SU(3) electrons at fillings 1/5, 2/3 and 5/2 of the n = 1 Landau level, between two metal gates

Electrons with three degenerate flavours on the infinite plane are confined to the n = 1 Landau level, with ν particles per flux quantum. Lengths are in magnetic lengths ℓ, and energies in e²/ℓ. Metal planes lie at distance 1.5 on both sides. The pair potential is v(r) = Σⱼ (−1)ʲ/√(r² + 9j²), summed over all integers j, with transform v̂(k) = 2π tanh(1.5k)/k. The level's form factor is F = 1 − (1/2)x, with x = k². We bound ε, the least interaction energy per particle less the uniform mean field, over all flavour states, in this projected model.

Bounds are rounded outwards: lower ones and their terms down, and upper ones (the trial states' energies) up. Gaps and percentages come from the printed numbers.

The guiding centres Rⱼ have a structure factor s = ⟨|Σⱼ exp(ik·Rⱼ)|²⟩/N ≥ 0, averaged over angles and without the mean density's peak. Write x = k² and [f] = ∫s f exp(−x/2) dx. A particle has on average aₘ = 2ν − 2(−1)ᵐ + [Lₘ] ≥ 0 partners of relative angular momentum m, with Laguerre's Lₘ(x). Swapping a pair's flavours gives −(−1)ᵐ, so the SU(3) generators' structure factor, also nonnegative, has moments [Lₘ]′ = 16/3 − (4/3)aₘ for even m and −16/3 + (2/3)aₘ for odd m. Pairs of holes can't be negative in number either, so aₘ ≥ 16 − 24/ν for odd m and 8 − 12/ν for even m. With U = (1 − (1/2)x)² v̂/(4π), ε = ε₀ + [U]/2, where ε₀ = −½∫U exp(−x/2) dx = −0.29620, rounded down. Since s ≥ 0, any W ≤ U has [W] ≤ [U], and any Y ≥ 0 has [Y] ≥ 0. A certificate is a W whose moment the constraints bound from below. Interval arithmetic proves each inequality for all x > 0.

ν = 1/5.
W = 0.151L₀ + 0.033L₁ + 0.113L₂ + 0.021L₃ = 0.318 − 0.322x + 0.176x²/2 − 0.021x³/6 ≤ U

x | 0.5 | 1 | 1.8 | 4 | 7.6 | 10 | 15
U | 0.3126 | 0.1131 | 0.0036 | 0.2488 | 1.421 | 2.529 | 5.454
W | 0.1786 | 0.0805 | 0.0031 | 0.2140 | 1.417 | 2.398 | 3.476

So [W] = 0.42 − 0.636ν + 0.151a₀ + 0.033a₁ + 0.113a₂ + 0.021a₃, and ε ≥ −0.29620 + 0.14640 = −0.14980.

ν = 2/3.
W = 0.091L₀ + 0.089L₂ + 0.008L₃ = 0.188 − 0.202x + 0.113x²/2 − 0.008x³/6 ≤ U

x | 0.5 | 1 | 2.1 | 4 | 7 | 12.7
U | 0.3126 | 0.1131 | 0.0008 | 0.2488 | 1.180 | 4.016
W | 0.1010 | 0.0412 | 0.0006 | 0.1987 | 1.085 | 4.004

So [W] = 0.344 − 0.376ν + 0.091a₀ + 0.089a₂ + 0.008a₃, and ε ≥ −0.29620 + 0.04666 = −0.24954.

ν = 5/2.
W = (1453/15000)L₀ + 0.0943L₂ + 0.0108L₃ = 6059/30000 − 0.221x + 0.1267x²/2 − 0.0108x³/6 ≤ U
Y = 0.0001L₀ ≥ 0

x | 0.5 | 1 | 2.2 | 4 | 7 | 10.1 | 15
U | 0.3126 | 0.1131 | 0.0033 | 0.2488 | 1.180 | 2.580 | 5.454
W | 0.1071 | 0.0425 | 0.0032 | 0.2164 | 1.142 | 2.578 | 5.066
Y | 0.0001 | 0.0001 | 0.0001 | 0.0001 | 0.0001 | 0.0001 | 0.0001

So [W] − [Y]′ ≥ 0.03164 + 0.097(a₀ − 16/5) + 0.0943(a₂ − 16/5) + 0.0108(a₃ − 32/5), and ε ≥ −0.29620 + 0.01582 = −0.28038.

Upper bounds come from Hartree–Fock states with full flavours and one partly filled. Uniform occupation f of a flavour gives its particles fε₀. One crystal that converged poorly is left out.

State | ν = 1/5 | ν = 2/3 | ν = 5/2
uniform occupation | −0.0592 | −0.1974 | −0.2665
stripes | −0.1081 (period 5.1) | −0.2219 (period 4.9) | −0.2743 (period 4.9)
triangular Wigner crystal | −0.1246 | −0.2240 (of holes) | −0.2728
triangular crystal of 2-particle bubbles | – | −0.2224 (of holes) | −0.2745
triangular crystal of 3-particle bubbles | – | −0.2101 (of holes) | −0.2735

Optimized lower bounds follow, first from the pair constraints up to a given m, and last with one group of them left out.

Constraints | ν = 1/5 | ν = 2/3 | ν = 5/2 | Time
s ≥ 0 alone | −0.2962 | −0.2962 | −0.2962 | –
m ≤ 1 | −0.2962 | −0.2962 | −0.2962 | 0.03 s
m ≤ 3 | −0.1491 | −0.2494 | −0.2803 | 0.05 s
m ≤ 5 | −0.1374 | −0.2494 | −0.2803 | 0.06 s
m ≤ 7 | −0.1358 | −0.2493 | −0.2803 | 0.1 s
m ≤ 11 | −0.1358 | −0.2492 | −0.2803 | 0.1 s
m ≤ 15 | −0.1357 | −0.2492 | −0.2803 | 0.2 s
m ≤ 19 | −0.1356 | −0.2492 | −0.2803 | 0.3 s
m ≤ 19 without aₘ ≥ 0 | −0.2962 | −0.2962 | −0.2803 | –
m ≤ 19 without the flavour channel | −0.1356 | −0.2492 | −0.2803 | –
m ≤ 19 without hole pairs | – | – | −0.2962 | –

With gaps relative to the best trial energy:
At ν = 1/5, −0.1356 ≤ ε ≤ −0.1246 (8.8%); at maximal polarization, the pair constraints of the one partly filled flavour give ε ≥ −0.1354.
At ν = 2/3, −0.2492 ≤ ε ≤ −0.2240 (11%); at maximal polarization, the pair constraints of the one partly filled flavour give ε ≥ −0.2386.
At ν = 5/2, −0.2803 ≤ ε ≤ −0.2745 (2.1%); at maximal polarization, the pair constraints of the one partly filled flavour give ε ≥ −0.2801.

The first amplitudes at the relaxations' optima are uncertified, and 0 means under 0.0005.

m | 0 | 1 | 2 | 3 | 4 | 5 | 6 | 7
pseudopotential Vₘ | 0.280 | 0.119 | 0.181 | 0.0687 | 0.0365 | 0.0215 | 0.0135 | 0.00877
ν = 1/5: aₘ with pair constraints | 0 | 0 | 0 | 0 | 0 | 0 | 0 | 0
in the best trial state | 0 | 0.01 | 0 | 0.17 | 0 | 0.71 | 0 | 1.39
ν = 2/3: aₘ with pair constraints | 0 | 2.34 | 0 | 0 | 3.53 | 2.33 | 0 | 0
in the best trial state | 0 | 2.14 | 0 | 2.70 | 0 | 3.04 | 0 | 2.76
ν = 5/2: aₘ with pair constraints | 3.20 | 6.67 | 3.20 | 6.40 | 3.30 | 7.49 | 3.20 | 6.57